Casimir bounds for spins 3/2 on a 12-site fragment of the honeycomb lattice

All 12 sites have spin s = 3/2. H = Σ J Sᵢ·Sⱼ over 13 bonds:
J = 4 on 2–3, 2–4, 4–6, 6–7, 6–8, 8–10, 10–11
J = 3 on 1–2, 3–5, 5–7, 7–9, 9–11, 10–12
Bound E₀, the lowest of its 1.7×10⁷ energies, by splitting H into solvable pieces.

Bounds are rounded outwards (lower ones down, upper ones up). Gaps, the slack and its shares come from the printed numbers.

If H is a sum of pieces, E₀ is at least the sum of their lowest eigenvalues. S(A) sums the spins on the sites A, so S(A)² = Σ s(s+1) + 2Σ Sᵢ·Sⱼ. Two such spins of sizes a and b, coupled to c (written a ⊗ b → c), have S(A)·S(B) = [c(c+1) − a(a+1) − b(b+1)]/2. Images are under (1 12)(2 10)(3 11)(4 8)(5 9).

Minimizing each bond, E₀ ≥ −6×3×(3/2)×(3/2 + 1) − 7×4×(3/2)×(3/2 + 1) = −172.5. That would need S₂·S(1,3,4) = −3×3.75 = −11.25, below its minimum −8.25.

A star is a site with some of its neighbours. A linear program shares the couplings among stars:
  3 S₂·S(1,3,4) ≥ −3×(3/2)×(9/2 + 1) = −24.75; likewise S₁₀·S(8,11,12)
  4 S₆·S(4,7,8) ≥ −4×(3/2)×(9/2 + 1) = −33
  S₂·S(3,4) ≥ −(3/2)×(3 + 1) = −6; likewise S₁₀·S(8,11)
  3 S₅·S(3,7) ≥ −3×(3/2)×(3 + 1) = −18; likewise S₉·S(7,11)
Pairs in several pieces get their full J: 3 + 1 = 4 on 2–3, 2–4 (and pairs equivalent by symmetry). So E₀ ≥ −2×24.75 − 33 − 2×6 − 2×18 = −130.5.

Any state's mean energy bounds E₀ from above. A collinear state with 2, 5, 6, 9, 10 down satisfies every bond and gives −7×9 − 6×6.75 = −103.5. In a coupled state Sᵢ acts as gᵢS(A) (projection theorem), with g = 1 at first. Joining A to B adds the energy K times the product S(A)·S(B), where K = Σ J gᵢgⱼ over the bonds between them:
  Align S(1,3,4) to 9/2: g = 1/3.
  Align S(9,10) to 3: g = 1/2.
  Align S(11,12) to 3: g = 1/2.
  S(1,3,4) with S₂, 9/2 ⊗ 3/2 → 3: product (12 − 24.75 − 3.75)/2 = −8.25, K = 3×(1/3) + 2×4×(1/3) = 11/3, energy −30.25; g scales by (24.75 − 8.25)/12 = 11/8 and −3/8.
  S(1,2,3,4) with S₇, 3 ⊗ 3/2 → 9/2: product (24.75 − 12 − 3.75)/2 = 4.5, K = 0, energy 0; g scales by (12 + 4.5)/24.75 = 2/3 and 1/3.
  S(1,2,3,4,7) with S₅, 9/2 ⊗ 3/2 → 3: product (12 − 24.75 − 3.75)/2 = −8.25, K = 3×(11/36) + 3×(1/3) = 23/12, energy −15.8125; g scales by (24.75 − 8.25)/12 = 11/8 and −3/8.
  S(1…5,7) with S₈, 3 ⊗ 3/2 → 9/2: product (24.75 − 12 − 3.75)/2 = 4.5, K = 0, energy 0; g scales by (12 + 4.5)/24.75 = 2/3 and 1/3.
  S(1…5,7,8) with S₆, 9/2 ⊗ 3/2 → 3: product (12 − 24.75 − 3.75)/2 = −8.25, K = 4×(121/432) + 4×(11/36) + 4×(1/3) = 397/108, energy −4367/144; g scales by (24.75 − 8.25)/12 = 11/8 and −3/8.
  S(1…8) with S(11,12), 3 ⊗ 3 → 6: product (42 − 12 − 12)/2 = 9, K = 0, energy 0; g scales by 1/2 and 1/2.
  S(1…8,11,12) with S(9,10), 6 ⊗ 3 → 3: product (12 − 42 − 12)/2 = −21, K = 3×(121/576)×(1/2) + 4×(11/48)×(1/2) + 2×3×(1/4)×(1/2) + 4×(1/4)×(1/2) = 259/128, energy −5439/128.
So E₀ ≤ −30.25 − 15.8125 − 4367/144 − 5439/128 < −118.88, with S = 3.

method | certified E₀ | relative gap to −123.99
13 bonds | ≥ −172.50 | 39%
+ 22 stars | ≥ −130.50 | 5.3%
+ mixtures of S(A)², S(B)², S(A)·S(B) on pairs, ≤ 6 connected sites, stars or bicliques (0.2 s) | ≥ −130.50 | 5.3%
SDP, ⟨O†O⟩ ≥ 0 for O linear in the spins (36 moments, <0.1 s) | ≥ −172.51 | 39%
SDP, O quadratic (1167 moments, 1 s) | ≥ −124.59 | 0.48%
collinear | ≤ −103.50 | 17%
coupled | ≤ −118.88 | 4.1%
matrix-product state (80 multiplets kept, S = 3, 1 s) | ≤ −123.99 | 0

Uncertified ⟨Sᵢ·Sⱼ⟩, averaged over images, in the matrix-product state (coupled state in brackets): −2.70 (−2.69) on 1–2, −2.68 (−2.69) on 2–3, −2.68 (−2.58) on 2–4, −2.90 (−2.57) on 3–5, −2.68 (−2.53) on 4–6, −2.63 (−2.48) on 5–7, −2.55 (−2.52) on 6–7. The last split's slack, −123.99 + 130.5 = 6.51, divides among its pieces by how far their means in that state (from unrounded correlations) exceed their minima:
piece | mean | minimum | share with images
3 S₅·S(3,7) | −16.62 | −18 | 42%
4 S₆·S(4,7,8) | −31.66 | −33 | 21%
S₂·S(3,4) | −5.36 | −6 | 20%
3 S₂·S(1,3,4) | −24.19 | −24.75 | 17%